Bottom of the lowest band, from local energies, in a tetragonal lattice with space group P4/ncc

A particle in the infinite continuum has H = −∇² + V, where

V = 6 C₁ − 8 C₂
C₁ = sin x sin 2z + sin y sin 2z
C₂ = sin 2x cos y sin z − cos x sin 2y sin z

The coordinates are the phases bᵢ·r of the cell's reciprocal basis, so ∇² = ∂x² + ∂y² + 0.75∂z², with energies in units of ħ²b₁²/2m. Reciprocal vectors G = (h, j, l) have integer entries, and |G|² = h² + j² + 0.75l². Bound the least energy E₀, which is measured from V's mean.

Bounds are rounded outwards (lower ones down, upper ones up). Percentages come from the printed numbers.

Term by term V ≥ −(6×2 + 8×2) = −28, and subdividing the cell proves V ≥ v = −12.4. To improve on E₀ ≥ −12.4, write H = (∇ + ∇S)†·(∇ + ∇S) + ε, with S real and periodic. Here ε = V + ∇²S − |∇S|² is the local energy of exp(−S). The first term is nonnegative and annihilates exp(−S), so min ε ≤ E₀ ≤ max ε (Barta).

Build S from C₁ and C₂. Each symmetrized wave C below has −∇²C = tC, so its coefficient in ∇Cᵢ·∇Cⱼ is that in CᵢCⱼ times (tᵢ + tⱼ − t)/2.

wave | t | size at most
C₁ | 4 | 2
C₂ | 5.75 | 2
C₃ = sin x sin y | 2 | 1
C₄ = cos 2z | 3 | 1
C₅ = cos 2x + cos 2y | 4 | 2
C₆ = sin x sin y cos 2z | 5 | 1
C₇ = cos 2x cos 2z + cos 2y cos 2z | 7 | 2
C₈ = sin 3x sin y + sin x sin 3y | 10 | 2
C₉ = cos 3x cos y cos z − cos x cos 3y cos z | 10.75 | 2
C₁₀ = cos 4z | 12 | 1
C₁₁ = sin 3x sin y cos 2z + sin x sin 3y cos 2z | 13 | 2
C₁₂ = sin x sin y cos 4z | 14 | 1
C₁₃ = cos 4x + cos 4y | 16 | 2
C₁₄ = cos 2x cos 4z + cos 2y cos 4z | 16 | 2
C₁₅ = cos 3x cos y cos 3z − cos x cos 3y cos 3z | 16.75 | 2
C₁₆ = sin 3x sin 3y | 18 | 1
C₁₇ = cos 4x cos 2z + cos 4y cos 2z | 19 | 2
C₁₈ = cos 4x cos 2y + cos 2x cos 4y | 20 | 2
C₁₉ = sin 3x sin 3y cos 2z | 21 | 1
C₂₀ = cos 4x cos 2y cos 2z + cos 2x cos 4y cos 2z | 23 | 2

C₁² = 1/2 + C₃ − (1/4) C₅ − (1/2) C₁₀ − C₁₂ + (1/4) C₁₄, so |∇C₁|² = 2 + 3 C₃ − (1/2) C₅ + C₁₀ + 3 C₁₂ − C₁₄
C₁C₂ = −(1/4) C₉ + (1/4) C₁₅, so ∇C₁·∇C₂ = (1/8) C₉ − (7/8) C₁₅
C₂² = 1/4 − (1/4) C₃ − (1/4) C₄ + (1/8) C₅ + (1/4) C₆ − (1/8) C₇ − (1/4) C₈ + (1/4) C₁₁ − (1/8) C₁₃ − (1/4) C₁₆ + (1/8) C₁₇ − (1/8) C₁₈ + (1/4) C₁₉ + (1/8) C₂₀, so |∇C₂|² = 23/16 − (19/16) C₃ − (17/16) C₄ + (15/32) C₅ + (13/16) C₆ − (9/32) C₇ − (3/16) C₈ − (3/16) C₁₁ + (9/32) C₁₃ + (13/16) C₁₆ − (15/32) C₁₇ + (17/32) C₁₈ − (19/16) C₁₉ − (23/32) C₂₀

For S = s₁C₁ + s₂C₂, ε has mean −2 s₁² − 1.4375 s₂², and its terms include C₁ times 6 − 4 s₁ and C₂ times −8 − 5.75 s₂.

The coefficients 1.5 and −32/23 would make ∇²S cancel V. Tuned for a term-by-term estimate, S = 0.31 C₁ − 0.49 C₂ gives
ε = −0.53734375 + 4.76 C₁ − 5.1825 C₂ − 0.00318125 C₃ + 0.25510625 C₄ − 0.064496875 C₅ − 0.19508125 C₆ + 0.067528125 C₇ + 0.04501875 C₈ + 0.037975 C₉ − 0.0961 C₁₀ + 0.04501875 C₁₁ − 0.2883 C₁₂ − 0.067528125 C₁₃ + 0.0961 C₁₄ − 0.265825 C₁₅ − 0.19508125 C₁₆ + 0.112546875 C₁₇ − 0.127553125 C₁₈ + 0.28511875 C₁₉ + 0.172571875 C₂₀.
The waves add up to at most 23.408 in size, so E₀ ≥ −23.95, which is no better than v.

Tuned for the true minimum, S = 0.62 C₁ − 0.67 C₂ gives
ε = −1.41409375 + 3.52 C₁ − 4.1475 C₂ − 0.62013125 C₃ + 0.47695625 C₄ − 0.018221875 C₅ − 0.36473125 C₆ + 0.126253125 C₇ + 0.08416875 C₈ + 0.10385 C₉ − 0.3844 C₁₀ + 0.08416875 C₁₁ − 1.1532 C₁₂ − 0.126253125 C₁₃ + 0.3844 C₁₄ − 0.72695 C₁₅ − 0.36473125 C₁₆ + 0.210421875 C₁₇ − 0.238478125 C₁₈ + 0.53306875 C₁₉ + 0.322646875 C₂₀.
Subdivision proves −7.30 ≤ ε ≤ 7.1 everywhere.

Since min ε is concave in S, it can be maximized numerically, and then proved by subdivision. The listed waves join S in order of their terms' sizes in the last ε above. The shortfall is measured from the upper end of −5.242 ≤ E₀ ≤ −5.241, which Ritz's method and a Schur complement give in 522 fully symmetric functions (the ground state is positive, so it has that symmetry).

waves in S | rounded coefficients of C₁, C₂ | E₀ ≥ | relative shortfall | time
C₁ and C₂ | 0.62, −0.66 | −7.30 | 39% | 0.2 s
+ C₁₂, C₁₅ | 0.80, −0.73 | −6.82 | 30% | 1.2 s
+ C₃, C₁₄, C₂₀ | 0.74, −0.76 | −6.49 | 24% | 0.6 s
+ C₄, C₁₀, C₁₇, C₁₈, C₁₉ | 0.81, −0.88 | −6.01 | 15% | 0.6 s
+ C₅, C₆, C₇, C₈, C₉, C₁₁, C₁₃, C₁₆ | 0.83, −0.88 | −5.66 | 8.0% | 0.7 s
+ 20 more from the previous row's ε | 0.95, −0.96 | −5.43 | 3.6% | 2.3 s

Second-order perturbation theory gives −6²×(1/2)/4 − 8²×(1/4)/5.75 ≈ −7.283, which is provably too low, by about 39% of |E₀|.

Scale V by λ, and compare the first row's bound and relative shortfall with those of the Schur complement on the 7 functions of least t, which lowers λV among the rest to a floor proved afresh for each λ. Barta's bounds use the unrounded coefficients.

λ | E₀ at most | floor of λV | rounded coefficients in S | Barta | Schur
0.25 | −0.4473 | −3.08 | 0.26, −0.28 | −1.075 (140%) | −0.4515 (0.94%)
1 | −5.241 | −12.4 | 0.62, −0.66 | −7.30 (39%) | −7.37 (41%)
4 | −33.3 | −49.3 | 1.3, −1.4 | −37.7 (13%) | −50.4 (51%)
16 | −161.8 | −198 | 2.8, −3.1 | −170.5 (5.4%) | −232 (43%)

Barta's bound is the higher only at λ = 1, 4 and 16.